The hyperfine ground state of a metal ion with 21 nuclei

A spin 1/2, S₁, has H = Σ A S₁·I (model values, MHz) with 6 × ¹⁹F (I = 1/2, A = 12), 6 × ¹H (I = 1/2, A = 10), 6 × ¹H (I = 1/2, A = 6), 2 × ¹⁴N (I = 1, A = 5) and 1 × ⁵⁹Co (I = 7/2, A = −30). Bound the lowest energy E₀.

Bounds are rounded outwards (lower ones down, upper ones up), term by term in the sums for δ. Errors come from the printed bounds.

E₀ is at least the sum of the minima of H's parts, and for spins a ≤ b a dot product lies between −a(b+1) and ab. Nucleus by nucleus, E₀ ≥ −6×12×(1/2)×(1/2 + 1) − 6×10×(1/2)×(1/2 + 1) − 6×6×(1/2)×(1/2 + 1) − 2×5×(1/2)×(1 + 1) − 30×(1/2)×(7/2) = −188.5.

Call the groups' total spins S₂ to S₆. A star of bonds has no sign problem, so by Perron–Frobenius the ground state has each at its largest size, K = 6×1/2 = 3 for S₂, 6×1/2 = 3 for S₃, 6×1/2 = 3 for S₄, 2×1 = 2 for S₅ and 7/2 for S₆. Lieb–Mattis gives its total spin, S = |3 + 3 + 3 + 2 − 7/2 − 1/2| = 7. The collinear state gives E₀ ≤ −(1/2)×(12×3 + 10×3 + 6×3 + 5×2 + 30×7/2) = −99.5, and group by group E₀ ≥ −12×(1/2)×(3 + 1) − 10×(1/2)×(3 + 1) − 6×(1/2)×(3 + 1) − 5×(1/2)×(2 + 1) − 30×(1/2)×(7/2) = −116.

Slice the couplings into nested layers, each with one coupling to a sum of spins S(…):
  2 S₁·S₂ ≥ −2×(1/2)×(3 + 1) = −4
  4 S₁·S(2,3) ≥ −4×(1/2)×(6 + 1) = −14
  S₁·S(2,3,4) ≥ −1×(1/2)×(9 + 1) = −5
  5 S₁·S(2,3,4,5) ≥ −5×(1/2)×(11 + 1) = −30
  −30 S₁·S₆ ≥ −30×(1/2)×(7/2) = −52.5
So E₀ ≥ −105.5.

The negative couplings give at least −52.5, and the positive ones can be treated better. For spin 1/2 and A > 0 the ground state has every group up and the central spin down, mixed with single flip-flops. Its energy is −ΣAK/2 − δ, where the secular equation reads δ = Σ A²K/(2ΣAK + 2δ − A). Here 2ΣAK = 188 and A²K = 12²×3 = 432, 10²×3 = 300, 6²×3 = 108, 5²×2 = 50. The right side falls with δ, so upper and lower bounds alternate, starting from half the largest A:
  δ ≤ 6 gives δ ≥ 432/188 + 300/190 + 108/194 + 50/195 ≥ 2.297 + 1.578 + 0.556 + 0.256 = 4.687
  δ ≥ 4.687 gives δ ≤ 432/185.374 + 300/187.374 + 108/191.374 + 50/192.374 ≤ 2.331 + 1.602 + 0.565 + 0.26 = 4.758
  δ ≤ 4.758 gives δ ≥ 432/185.516 + 300/187.516 + 108/191.516 + 50/192.516 ≥ 2.3286 + 1.5998 + 0.5639 + 0.2597 = 4.752
  δ ≥ 4.752 gives δ ≤ 432/185.504 + 300/187.504 + 108/191.504 + 50/192.504 ≤ 2.3288 + 1.6 + 0.564 + 0.2598 = 4.7526
So E₀ ≥ −52.5 − (188/4 + 4.7526) = −104.2526.

From above, couple spins of sizes a and b to c (a ⊗ b → c), step by step. In a coupled state Sᵢ acts as gᵢS(X) (projection theorem), with g = 1 at first. Joining X to Y adds the energy G times the product S(X)·S(Y), where G = Σ A gᵢgⱼ over the bonds between them:
  Align S(1,6) to 4: g = 1/8 for spin 1/2 and 7/8 for spin 7/2, inner bonds −30×1.75 = −52.5.
  Align S(2,3,4,5) to 11: g = 2/11 for spin 2 and 3/11 for spin 3.
  S(1,6) with S(2,3,4,5), 4 ⊗ 11 → 7: product (56 − 20 − 132)/2 = −48, G = 12×(1/8)×(3/11) + 10×(1/8)×(3/11) + 6×(1/8)×(3/11) + 5×(1/8)×(2/11) = 47/44, energy −564/11.
So E₀ ≤ −52.5 − 564/11 = −2283/22, with S = 7.

Diagonalizing 756 states certifies −104.137 ≤ E₀ ≤ −104.136 MHz. Measured from the upper end, and relative to the 4.636 that it gains below the collinear state, the errors are 1820% for nuclei, 256% for groups, 29% for layers, 2.5% for δ and 7.8% for the coupled state. At total Sᶻ = 7, ⟨Sᶻ⟩ ≈ −0.432 for S₁, 2.793 for S₂, 2.826 for S₃, 2.904 for S₄, 1.950 for S₅ and −3.040 for S₆, which add up to it apart from rounding.